The fifth light-hole miniband of a GaAs/AlGaAs superlattice with ten layers in 43.5 nm

At zero in-plane momentum, a light hole's envelope u(z) has H = −(d/dz) p (d/dz) + V, with p = (38.1/m) meV nm² for a relative mass m. These model layers repeat without end:

layer | material | d (nm) | V (meV) | m
1 | Al0.3Ga0.7As | 3 | 150 | 0.12
2 | GaAs | 6 | 0 | 0.09
3 | Al0.2Ga0.8As | 2 | 100 | 0.11
4 | GaAs | 6 | 0 | 0.09
5 | Al0.4Ga0.6As | 3.5 | 200 | 0.13
6 | GaAs | 6 | 0 | 0.09
7 | Al0.2Ga0.8As | 2 | 100 | 0.11
8 | Al0.1Ga0.9As | 6 | 50 | 0.1
9 | Al0.3Ga0.7As | 3 | 150 | 0.12
10 | GaAs | 6 | 0 | 0.09

Enclose miniband 5 for all Bloch vectors, in meV.

All bounds are rounded outwards (lower ones down, upper ones up). Widths, gaps and percentages come from the printed bounds.

A free (Neumann) cut lets u jump, so it can only lower the levels. A hard (Dirichlet) one forces u = 0, and can only raise them. Neither leaves any dependence on the Bloch vector. Cutting all ten interfaces leaves boxes with levels V + p(jπ/d)², from j = 0 if free and j = 1 if hard. Here p ≈ 317.5, 423.3, 346.36, 423.3, 293.1, 423.3, 346.36, 381.0, 317.5, 423.3 and pπ²/d² ≈ 348.2, 116.1, 854.6, 116.1, 236.1, 116.1, 854.6, 104.5, 348.2, 116.1. Rounded outwards, the free levels start 0, 0, 0, 0, 50, 100 and the hard ones 117, 117, 117, 117, 155, 437.

Cutting through the middles of layers 1, 3, 5, 7 and 9 leaves five wells.

between layers | lowest free levels ≥ | lowest hard levels ≤
1 and 3 | 26.77, 121.73 | 56.58, 229.04
3 and 5 | 29.49, 133.89 | 55.77, 225.29
5 and 7 | 29.49, 133.89 | 55.77, 225.29
7 and 9 | 67.34, 142.93 | 101.97, 258.98
9 and 1 | 34.22, 132.37 | 51.90, 210.40

Sorted, these put miniband 5 in [67.34, 101.97] and miniband 6 above 121.73, which proves a gap between them.

Each level is certified by a count. A layer's solution with end values u and w gives ⟨H − E⟩ = a(u² + w²) − 2buw, where q = √(|E − V|/p), a = pq cot qd and b = pq/sin qd (hyperbolic if E < V). Adding these forms gives an exact Schur complement, a cyclic matrix in which neighbouring interfaces couple by −b (the last by +b if u is antiperiodic). So the levels below E number Σ ⌊qd/π⌋, over layers with E > V, plus that matrix's negative pivots (Wittrick–Williams).

By Floquet theory the bottom of miniband 5 is the fifth periodic level. At E = 84.87, with p and q unrounded in the later columns:

layer | E − V | q | qd | a | b
1 | −65.13 | 0.4529 | 1.359 | 164.137 | 79.134
2 | 84.87 | 0.4478 | 2.687 | −387.346 | 431.237
3 | −15.13 | 0.2090 | 0.418 | 183.153 | 168.239
4 | 84.87 | 0.4478 | 2.687 | −387.346 | 431.237
5 | −115.13 | 0.6268 | 2.194 | 188.315 | 41.481
6 | 84.87 | 0.4478 | 2.687 | −387.346 | 431.237
7 | −15.13 | 0.2090 | 0.418 | 183.153 | 168.239
8 | 34.87 | 0.3025 | 1.815 | −28.740 | 118.792
9 | −65.13 | 0.4529 | 1.359 | 164.137 | 79.134
10 | 84.87 | 0.4478 | 2.687 | −387.346 | 431.237

From the interface before layer 1, the diagonal is −223.209, −223.209, −204.193, −204.193, −199.031, −199.031, −204.193, 154.413, 135.397, −223.209 and the corner entry −431.237. These rounded entries have pivots −223, −195, 749, −242, 569, −202, 716, 115, 12.6, 4.1, of the same signs as the exact ones, so the count is 0 + 4 = 4 and the bottom is above 84.87.

The top of miniband 5 is the fifth antiperiodic level. At E = 85.05:

layer | E − V | q | qd | a | b
1 | −64.95 | 0.4523 | 1.357 | 163.992 | 79.195
2 | 85.05 | 0.4482 | 2.689 | −390.570 | 434.222
3 | −14.95 | 0.2078 | 0.416 | 183.036 | 168.297
4 | 85.05 | 0.4482 | 2.689 | −390.570 | 434.222
5 | −114.95 | 0.6263 | 2.192 | 188.184 | 41.522
6 | 85.05 | 0.4482 | 2.689 | −390.570 | 434.222
7 | −14.95 | 0.2078 | 0.416 | 183.036 | 168.297
8 | 35.05 | 0.3033 | 1.820 | −29.389 | 119.238
9 | −64.95 | 0.4523 | 1.357 | 163.992 | 79.195
10 | 85.05 | 0.4482 | 2.689 | −390.570 | 434.222

From the interface before layer 1, the diagonal is −226.578, −226.578, −207.534, −207.534, −202.386, −202.386, −207.534, 153.647, 134.603, −226.578 and the corner entry 434.222. These rounded entries have pivots −227, −199, 740, −246, 565, −205, 710, 114, 9.6, −4.9, of the same signs as the exact ones, so the count is 0 + 5 = 5 and the top is below 85.05.

Bisecting on the same count gives the levels for each choice of cut:

cut at | bottom ≥ | top ≤ | excess over the last row's width | time
every interface | 50 | 155 | 6.2×10⁴% | –
every barrier | 67.34 | 101.97 | 2.0×10⁴% | 0.9 s
middle of layer 1 only | 84.655 | 85.267 | 260% | 0.1 s on average
middle of layer 2 only | 56.1 | 128.0 | 4.2×10⁴% | –
middle of layer 3 only | 84.875 | 85.046 | 0.59% | –
middle of layer 4 only | 55.5 | 123.1 | 4.0×10⁴% | –
middle of layer 5 only | 84.28 | 85.63 | 694% | –
middle of layer 6 only | 53.6 | 130.4 | 4.5×10⁴% | –
middle of layer 7 only | 70.8 | 94.1 | 1.4×10⁴% | –
middle of layer 8 only | 84.4 | 131.2 | 2.7×10⁴% | –
middle of layer 9 only | 79.85 | 89.27 | 5441% | –
middle of layer 10 only | 54.3 | 130.0 | 4.4×10⁴% | –
no cut | 84.875 | 85.045 | – | 0.1 s

The free cut in layer 7 loses about 14 at the bottom. Adding γu² just after it and subtracting γu² just before it changes nothing in the uncut crystal, but makes the bound 80.840 at γ = 110, 84.404 at γ = 220 and 65.882 at γ = 430 meV nm. These γ are chosen from the uncut crystal's edge state, as about half, once and twice its p(du/dz)/u ≈ 216 there.

With no cut, the bottom is also at most 84.876 and the top at least 85.044, so the width lies in [0.168, 0.170]. Miniband 4 ends in [53.115, 53.116], so the gap below lies in [31.759, 31.761]. Miniband 6 starts in [131.280, 131.281], so the gap above lies in [46.235, 46.237].